From DQG towards DQG+T1+T2, one inequality at a time: ClOF, (4e, 4o)

The model geometry is Cs, with these bond lengths in Å: O–F 1.40; Cl–O 1.69. Angle: Cl–O–F 107°. H is the Coulomb Hamiltonian of 4 electrons in the 4 natural orbitals of a ¹A′ CASSCF/cc-pVDZ solution, with 15 inner orbitals (11 a′, 4 a″) kept full. This finite model is defined by its integrals in double precision, and its lower bounds say nothing about the continuum.

Orbitals (Cs labels; main atomic weights):
1 (a′): σ(Cl–O); O 2p 55%, Cl 3p 41%
2 (a′): σ(O–F); F 2p 54%, O 2p 44%
3 (a′): σ*(O–F); O 2p 45%, F 2p 39%
4 (a′): σ*(Cl–O); Cl 3p 49%, O 2p 39%

The determinant Φ with occupations |2200⟩ lies at −633.5853 hartree. E is H's lowest singlet eigenvalue, in millihartree (mEh) from there, and −E will be called the correlation energy. Starting from the DQG lower bound, how much does each short violated inequality of type T1 or T2 buy?

Energy bounds are rounded outwards (lower ones down, upper ones up). The gaps and percentages that follow come from the printed numbers.

⟨H⟩ is linear in the one- and two-electron density matrices (the moments), so its minimum under conditions that every state obeys is a lower bound, here certified in interval arithmetic. The minimizing moments are called the optimum. With annihilators a, occupations n = a†a and their total N, ⟨B†B⟩ ≥ 0 for any linear combination B of monomials aa (D), a†a† (Q) or a†a (G). For aaa (T1) or a†aa (T2), the three-electron terms cancel in ⟨B†B + BB†⟩ ≥ 0. The moments are spin-invariant, and obey the sum rules ⟨X(N − 4)⟩ = ⟨XS_z⟩ = 0 for X = 1 or a†a.

Full CI (20 ¹A′ functions) gives a state Ψ with the leading weights |2200⟩ 0.930, |2020⟩ 0.037, |0202⟩ 0.022, |1111⟩ 0.0054, |0211⟩ 0.0027, |2011⟩ 0.0017 and occupations 1.942, 1.914, 0.087, 0.057. Ψ proves E ≤ −97.1527 and is numerically exact, so a lower bound's gap to that is its own slack. DQG gives E ≥ −100.24, a gap of 3.2% of the correlation energy, and DQG+T1+T2 gives E ≥ −97.3043 (0.16%, in 0.1 s). Each step below finds a few monomials that expose a violation in the last optimum, imposes the condition on all their combinations (a small block of its matrix), and minimizes again. Progress is given as a share of the way from DQG to DQG+T1+T2. Moments are uncertified, and those of the DQG optimum include the occupations 1.939, 1.910, 0.090, 0.061.

Step 1. The optimum violates T2 on orbitals 1 [σ(Cl–O)], 2 [σ(O–F)], 3 [σ*(O–F)] and 4 [σ*(Cl–O)]. Take B₁ = a†₁↓a₄↓a₂↑ and B₂ = a†₂↓a₃↓a₂↑ (braces are anticommutators).
rounded mean of | Ψ | DQG
{B₁†, B₁} = (1−n₁↓)n₂↑n₄↓ + n₁↓(1−n₂↑)(1−n₄↓) = n₁↓ − n₁↓n₂↑ − n₁↓n₄↓ + n₂↑n₄↓ | 0.0618 | 0.0592
{B₂†, B₂} = n₂↑(1−n₂↓)n₃↓ + (1−n₂↑)n₂↓(1−n₃↓) | 0.0046 | 0.0036
{B₁†, B₂} = −[n₂↑ + (1−n₂↑)]a†₂↓a†₄↓a₃↓a₁↓ = −a†₂↓a†₄↓a₃↓a₁↓ | 0.0145 | 0.0193
In the last column the cross term's size exceeds the Cauchy–Schwarz limit √(0.0592×0.0036) = 0.0146. For B = B₁ − 3B₂, ⟨B†B + BB†⟩ = 0.0592 + 9×0.0036 − 6×0.0193 = −0.0242, against 0.0162 in Ψ. Then E ≥ −99.91, up by 0.33, and 11% of the way.

Step 2. The optimum violates T1 on orbitals 1 [σ(Cl–O)], 2 [σ(O–F)], 3 [σ*(O–F)] and 4 [σ*(Cl–O)]. Take B₁ = a₄↑a₃↑a₂↓ and B₂ = a₄↓a₄↑a₁↑.
rounded mean of | Ψ | after step 1
{B₁†, B₁} = n₂↓n₃↑n₄↑ + (1−n₂↓)(1−n₃↑)(1−n₄↑) = 1 − n₂↓ − n₃↑ − n₄↑ + n₂↓n₃↑ + n₂↓n₄↑ + n₃↑n₄↑ | 0.0010 | 0.0018
{B₂†, B₂} = n₁↑n₄↑n₄↓ + (1−n₁↑)(1−n₄↑)(1−n₄↓) | 0.0005 | 0.0001
{B₁†, B₂} = −[n₄↑ + (1−n₄↑)]a†₂↓a†₃↑a₄↓a₁↑ = −a†₂↓a†₃↑a₄↓a₁↑ | −0.0006 | −0.0026
In the last column the cross term's size exceeds the Cauchy–Schwarz limit √(0.0018×0.0001) = 0.0004. For B = B₁ + B₂, ⟨B†B + BB†⟩ = 0.0018 + 0.0001 − 2×0.0026 = −0.0033, against 0.0003 in Ψ. Then E ≥ −99.78, up by 0.13, and 16% of the way.

Step 3. The optimum violates T1 on orbitals 1 [σ(Cl–O)], 2 [σ(O–F)] and 3 [σ*(O–F)]. Take B₁ = a₃↓a₂↑a₁↑ and B₂ = a₃↑a₂↑a₁↓.
rounded mean of | Ψ | after step 2
{B₁†, B₁} = n₁↑n₂↑n₃↓ + (1−n₁↑)(1−n₂↑)(1−n₃↓) = 1 − n₁↑ − n₂↑ − n₃↓ + n₁↑n₂↑ + n₁↑n₃↓ + n₂↑n₃↓ | 0.0010 | 0.0005
{B₂†, B₂} = n₁↓n₂↑n₃↑ + (1−n₁↓)(1−n₂↑)(1−n₃↑) | 0.0009 | 0.0001
{B₁†, B₂} = [n₂↑ + (1−n₂↑)]a†₁↑a†₃↓a₃↑a₁↓ = a†₁↑a†₃↓a₃↑a₁↓ | 0.0009 | 0.0017
In the last column the cross term's size exceeds the Cauchy–Schwarz limit √(0.0005×0.0001) = 0.0002. For B = B₁ − B₂, ⟨B†B + BB†⟩ = 0.0005 + 0.0001 − 2×0.0017 = −0.0028, against 0.0001 in Ψ. Then E ≥ −99.65, up by 0.13, and 20% of the way.

Step 4. The optimum violates T1 on orbitals 1 [σ(Cl–O)], 2 [σ(O–F)], 3 [σ*(O–F)] and 4 [σ*(Cl–O)]. Take B₁ = a₄↑a₂↓a₂↑ and B₂ = a₃↑a₂↓a₁↑.
rounded mean of | Ψ | after step 3
{B₁†, B₁} = n₂↑n₂↓n₄↑ + (1−n₂↑)(1−n₂↓)(1−n₄↑) = 1 − n₂↑ − n₂↓ − n₄↑ + n₂↑n₂↓ + n₂↑n₄↑ + n₂↓n₄↑ | 0.0609 | 0.0584
{B₂†, B₂} = n₁↑n₂↓n₃↑ + (1−n₁↑)(1−n₂↓)(1−n₃↑) | 0.0036 | 0.0031
{B₁†, B₂} = [n₂↓ + (1−n₂↓)]a†₂↑a†₄↑a₃↑a₁↑ = a†₂↑a†₄↑a₃↑a₁↑ | −0.0145 | −0.0172
In the last column the cross term's size exceeds the Cauchy–Schwarz limit √(0.0584×0.0031) = 0.0135. For B = B₁ + 3B₂, ⟨B†B + BB†⟩ = 0.0584 + 9×0.0031 − 6×0.0172 = −0.0169, against 0.0063 in Ψ. Then E ≥ −99.17, up by 0.48, and 36% of the way.

Step 5. The optimum violates T1 on orbitals 1 [σ(Cl–O)], 2 [σ(O–F)] and 4 [σ*(Cl–O)]. Take B₁ = a₄↑a₂↓a₁↑ and B₂ = a₄↓a₂↑a₁↑.
rounded mean of | Ψ | after step 4
{B₁†, B₁} = n₁↑n₂↓n₄↑ + (1−n₁↑)(1−n₂↓)(1−n₄↑) = 1 − n₁↑ − n₂↓ − n₄↑ + n₁↑n₂↓ + n₁↑n₄↑ + n₂↓n₄↑ | 0.0009 | 0.0005
{B₂†, B₂} = n₁↑n₂↑n₄↓ + (1−n₁↑)(1−n₂↑)(1−n₄↓) | 0.0010 | 0.0000
{B₁†, B₂} = [n₁↑ + (1−n₁↑)]a†₂↓a†₄↑a₄↓a₂↑ = a†₂↓a†₄↑a₄↓a₂↑ | 0.0009 | 0.0020
In the last column B₂ has a mean square of about zero, which by Cauchy–Schwarz leaves no room for such a cross term. For B = B₁ − B₂, ⟨B†B + BB†⟩ = 0.0005 + 0.0000 − 2×0.0020 = −0.0035, against 0.0001 in Ψ. Then E ≥ −98.81, up by 0.36, and 49% of the way.

Step 6. The optimum violates T1 on orbitals 1 [σ(Cl–O)], 2 [σ(O–F)], 3 [σ*(O–F)] and 4 [σ*(Cl–O)]. Take B₁ = a₄↓a₄↑a₂↑, B₂ = a₄↓a₂↑a₁↑ and B₃ = a₃↓a₃↑a₂↑.
rounded mean of | Ψ | after step 5
{B₁†, B₁} = n₂↑n₄↑n₄↓ + (1−n₂↑)(1−n₄↑)(1−n₄↓) = 1 − n₂↑ − n₄↑ − n₄↓ + n₂↑n₄↑ + n₂↑n₄↓ + n₄↑n₄↓ | 0.0586 | 0.0582
{B₂†, B₂} = n₁↑n₂↑n₄↓ + (1−n₁↑)(1−n₂↑)(1−n₄↓) | 0.0010 | 0.0011
{B₃†, B₃} = n₂↑n₃↑n₃↓ + (1−n₂↑)(1−n₃↑)(1−n₃↓) | 0.0005 | 0.0009
{B₁†, B₂} = −[n₂↑n₄↓ − (1−n₂↑)(1−n₄↓)]a†₄↑a₁↑ = (1 − n₂↑ − n₄↓)a†₄↑a₁↑ | −0.0009 | −0.0026
{B₁†, B₃} = [n₂↑ + (1−n₂↑)]a†₄↑a†₄↓a₃↓a₃↑ = a†₄↑a†₄↓a₃↓a₃↑ | 0.0044 | 0.0074
{B₂†, B₃} = −[n₂↑ + (1−n₂↑)]a†₁↑a†₄↓a₃↓a₃↑ = −a†₁↑a†₄↓a₃↓a₃↑ | 0.0000 | 0.0013
For B = B₁ + 3B₂ − 4B₃, the last column gives ⟨B†B + BB†⟩ = 0.0582 + 9×0.0011 + 16×0.0009 − 6×0.0026 − 8×0.0074 − 24×0.0013 = −0.0235, against 0.0350 in Ψ. Then E ≥ −98.75, up by 0.06, and 51% of the way.

Step 7. The optimum violates T1 on orbitals 1 [σ(Cl–O)], 2 [σ(O–F)], 3 [σ*(O–F)] and 4 [σ*(Cl–O)]. Take B₁ = a₄↓a₄↑a₂↑, B₂ = a₃↓a₃↑a₁↑ and B₃ = a₄↓a₃↑a₁↑, with {B₁†, B₂} = 0.
rounded mean of | Ψ | after step 6
{B₁†, B₁} = n₂↑n₄↑n₄↓ + (1−n₂↑)(1−n₄↑)(1−n₄↓) = 1 − n₂↑ − n₄↑ − n₄↓ + n₂↑n₄↑ + n₂↑n₄↓ + n₄↑n₄↓ | 0.0586 | 0.0584
{B₂†, B₂} = n₁↑n₃↑n₃↓ + (1−n₁↑)(1−n₃↑)(1−n₃↓) | 0.0587 | 0.0583
{B₃†, B₃} = n₁↑n₃↑n₄↓ + (1−n₁↑)(1−n₃↑)(1−n₄↓) | 0.0058 | 0.0049
{B₁†, B₃} = [n₄↓ + (1−n₄↓)]a†₂↑a†₄↑a₃↑a₁↑ = a†₂↑a†₄↑a₃↑a₁↑ | −0.0145 | −0.0156
{B₂†, B₃} = [n₁↑n₃↑ − (1−n₁↑)(1−n₃↑)]a†₃↓a₄↓ = −(1 − n₁↑ − n₃↑)a†₃↓a₄↓ | −0.0108 | −0.0106
For B = B₁ + B₂ + 4B₃, the last column gives ⟨B†B + BB†⟩ = 0.0584 + 0.0583 + 16×0.0049 − 8×0.0156 − 8×0.0106 = −0.0145, against 0.0077 in Ψ. Then E ≥ −98.63, up by 0.12, and 55% of the way.

Step 8. The optimum violates T1 on orbitals 1 [σ(Cl–O)], 2 [σ(O–F)], 3 [σ*(O–F)] and 4 [σ*(Cl–O)]. Take B₁ = a₄↑a₃↓a₃↑, B₂ = a₄↑a₂↑a₁↓ and B₃ = a₄↑a₁↓a₁↑.
rounded mean of | Ψ | after step 7
{B₁†, B₁} = n₃↑n₃↓n₄↑ + (1−n₃↑)(1−n₃↓)(1−n₄↑) = 1 − n₃↑ − n₃↓ − n₄↑ + n₃↑n₃↓ + n₃↑n₄↑ + n₃↓n₄↑ | 0.93103 | 0.92930
{B₂†, B₂} = n₁↓n₂↑n₄↑ + (1−n₁↓)(1−n₂↑)(1−n₄↑) | 0.00364 | 0.00415
{B₃†, B₃} = n₁↑n₁↓n₄↑ + (1−n₁↑)(1−n₁↓)(1−n₄↑) | 0.00265 | 0.00269
{B₁†, B₂} = [n₄↑ + (1−n₄↑)]a†₃↑a†₃↓a₂↑a₁↓ = a†₃↑a†₃↓a₂↑a₁↓ | 0.00121 | −0.00151
{B₁†, B₃} = [n₄↑ + (1−n₄↑)]a†₃↑a†₃↓a₁↓a₁↑ = a†₃↑a†₃↓a₁↓a₁↑ | −0.01863 | −0.03040
{B₂†, B₃} = −[n₁↓n₄↑ − (1−n₁↓)(1−n₄↑)]a†₂↑a₁↑ = (1 − n₁↓ − n₄↑)a†₂↑a₁↑ | −0.00283 | −0.00306
For B = B₁ + 14B₂ + 20B₃, the last column gives ⟨B†B + BB†⟩ = 0.92930 + 196×0.00415 + 400×0.00269 − 28×0.00151 − 40×0.03040 − 560×0.00306 = −0.15318, against 0.40835 in Ψ. Then E ≥ −98.60, up by 0.03, and 56% of the way.

Some later steps, taken in the same way:
step | type | the block's lowest eigenvalue | E ≥ | of the way | gap over −E
10 | T1 | −0.00045 | −98.56 | 57% | 1.4%
15 | T1 | −0.00012 | −98.47 | 60% | 1.4%
20 | T1 | −0.00012 | −98.41 | 62% | 1.3%
30 | T1 | −0.00019 | −98.20 | 69% | 1.1%
40 | T1 | −0.000051 | −98.15 | 71% | 1.0%

At step 10, withdrawing the block of step 1, 2, 3, 4, 5, 6, 7 or 8 would cost under 0.01, 0.03, 0.39, under 0.01, under 0.01, 0.03, under 0.01 or 0.05 mEh. After step 40, the whole matrices still have an eigenvalue of −0.00070 in T1 and −0.0021 in T2.